Replacing the long-range repulsion in an acyclic C₁₀H₁₂ non-Kekulé diradical by a short-range lower bound

The molecule is C₁₀H₁₂, with the SMILES [CH2]C(=C)C=C([CH2])C(=C)C=C. Its 10 carbons, numbered in that order, have one π orbital each, and the nine bonds are 1–2–3, 4–5–6, 7–8, 9–10, 2–4, 5–7 and 7–9. The Hamiltonian is H = −t Σ hᵢⱼ + U Σ nᵢ↑nᵢ↓ + Σ Vᵢⱼ(nᵢ − 1)(nⱼ − 1), where hᵢⱼ = Σσ (c†ᵢσ cⱼσ + h.c.) hops along a bond. Here t = 2.4 eV and U = 11.13 eV. The geometry is idealized as flat, with bonds of 1.4 Å and 120° angles; 1–2–4–5, 2–4–5–7, 4–5–7–9 and 5–7–9–10 are trans. The last sum has each pair of atoms once. At r Å apart, Vᵢⱼ is the Mataga–Nishimoto form U/(1 + Ur/14.4) rounded to 0.01 eV, which at the shortest distances gives 5.35 eV at 1.40 Å, 3.87 eV at 2.425 Å and 3.52 eV at 2.80 Å.

E₀ is the lowest energy of this finite Pariser–Parr–Pople model with 10 π electrons. How much of the repulsion can a short-range model keep, while staying below it as an operator?

Bounds are rounded outwards (lower ones down, upper ones up), and the uniform repulsion W is rounded down. Errors come from the printed numbers.

Up to one-body terms the repulsion is ½Σᵢⱼ Vᵢⱼnᵢnⱼ, with Vᵢᵢ = U. Some of its rows are:
atom 1: 11.13, 5.35, 3.87, 3.87, 2.88, 2.62, 2.34, 2.27, 1.95, 1.68
atom 2: 5.35, 11.13, 5.35, 5.35, 3.87, 3.52, 2.88, 2.62, 2.34, 1.95
atom 3: 3.87, 5.35, 11.13, 3.87, 3.52, 3.87, 2.62, 2.27, 2.27, 1.87
atom 4: 3.87, 5.35, 3.87, 11.13, 5.35, 3.87, 3.87, 3.52, 2.88, 2.34
atom 5: 2.88, 3.87, 3.52, 5.35, 11.13, 5.35, 5.35, 3.87, 3.87, 2.88
atom 6: 2.62, 3.52, 3.87, 3.87, 5.35, 11.13, 3.87, 2.88, 3.52, 2.62
atom 7: 2.34, 2.88, 2.62, 3.87, 5.35, 3.87, 11.13, 5.35, 5.35, 3.87
atom 8: 2.27, 2.62, 2.27, 3.52, 3.87, 2.88, 5.35, 11.13, 3.87, 3.52

Put xᵢ = nᵢ − 1, so that Σxᵢ = 0; all eigenvalues below are on such neutral vectors. If V − W is positive semidefinite on them, dropping ½x·(V − W)x can only lower the energy. This is Onsager's argument, and it leaves the repulsion W and a one-body potential. The simpler model's ground state, tried in the full H, also gives an upper bound. A uniform on-site W can be as large as V's least eigenvalue, 4.576 eV, whose charge pattern is (0.06, −0.25, 0.07, 0.35, −0.56, 0.21, 0.55, −0.23, −0.29, 0.11). With W = 4.57 eV, the dropped term's mean in H's numerical ground state is spread over V's eigenvectors as follows.

eigenvalue v | ⟨x²⟩ along it | ½(v − 4.57)⟨x²⟩
4.576 | 0.5212 | 0.002
4.895 | 0.4704 | 0.076
5.312 | 0.4539 | 0.168
6.174 | 0.3898 | 0.313
6.718 | 0.2211 | 0.237
7.146 | 0.1876 | 0.242
8.587 | 0.1608 | 0.323
9.759 | 0.0966 | 0.251
15.332 | 0.0278 | 0.150

A small semidefinite program then chooses, for each of three ranges, a W that is positive semidefinite on neutral vectors and makes that mean nearly least, and V − W ⪰ 0 is checked exactly after rounding. The table has each entry where some W isn't 0.

atom or pair | V | W on-site | W up to one bond | W up to two bonds
1 | 11.13 | 7.25 | 6.94 | 8.23
2 | 11.13 | 3.84 | 6.53 | 7.08
3 | 11.13 | 6.46 | 6.62 | 6.45
4 | 11.13 | 5.44 | 6.14 | 6.67
5 | 11.13 | 3.96 | 5.17 | 7.33
6 | 11.13 | 5.78 | 5.88 | 6.94
7 | 11.13 | 4.16 | 5.95 | 6.60
8 | 11.13 | 5.53 | 6.71 | 6.67
9 | 11.13 | 4.13 | 6.68 | 5.61
10 | 11.13 | 6.41 | 7.52 | 7.60
1–2 | 5.35 | 0 | 1.14 | 2.02
2–3 | 5.35 | 0 | 1.16 | 1.11
2–4 | 5.35 | 0 | 0.88 | 1.35
4–5 | 5.35 | 0 | 0.54 | 1.43
5–6 | 5.35 | 0 | 0.28 | 1.73
5–7 | 5.35 | 0 | 0.58 | 1.53
7–8 | 5.35 | 0 | 0.71 | 0.95
7–9 | 5.35 | 0 | 0.86 | 0.82
9–10 | 5.35 | 0 | 1.48 | 0.96
1–3 | 3.87 | 0 | 0 | 0.40
1–4 | 3.87 | 0 | 0 | 0.57
2–5 | 3.87 | 0 | 0 | 0.35
3–4 | 3.87 | 0 | 0 | −0.08
4–6 | 3.87 | 0 | 0 | 0.30
4–7 | 3.87 | 0 | 0 | 0.20
5–8 | 3.87 | 0 | 0 | 0.24
5–9 | 3.87 | 0 | 0 | 0.27
6–7 | 3.87 | 0 | 0 | 0.50
7–10 | 3.87 | 0 | 0 | 0.29
8–9 | 3.87 | 0 | 0 | −0.50

Each interacting model's energy is certified by Barta's inequality in Lieb's cone of spin-reflection-positive states, in about 0.2 s. The best determinant found, with Sᶻ = 1, gives −14.233 eV, which is 1.689 eV above the last row's upper bound. Errors are measured from that bound, as shares of this correlation energy.

W | largest eigenvalue of V − W | dropped term's mean in H's state | Σ⟨nᵢ↑nᵢ↓⟩ in the simpler model | E₀ ≥ | E₀ ≤ | lower bound's error
none (Hartree) | 15.33 | 7.541 | degenerate | −26.401 | – | 620%
uniform on-site | 10.76 | 1.762 | 1.49 | −17.905 | −15.664 | 117%
on-site | 10.11 | 1.192 | 1.39 | −17.238 | −15.780 | 78%
up to one bond | 6.95 | 0.524 | 1.32 | −16.478 | −15.886 | 33%
up to two bonds | 6.61 | 0.328 | 1.30 | −16.265 | −15.906 | 20%
all of V | 0.00 | 0.000 | 1.26 | −15.923 | −15.922 | –

Cutting V off in the fluctuations x, while keeping the one-body potential, isn't safe. Taking U alone or U and the bonds' Vᵢⱼ as W leaves least eigenvalues of −6.55 and −8.29 eV in V − W, and gives energies of about −10.919 and −15.828 eV, both above E₀.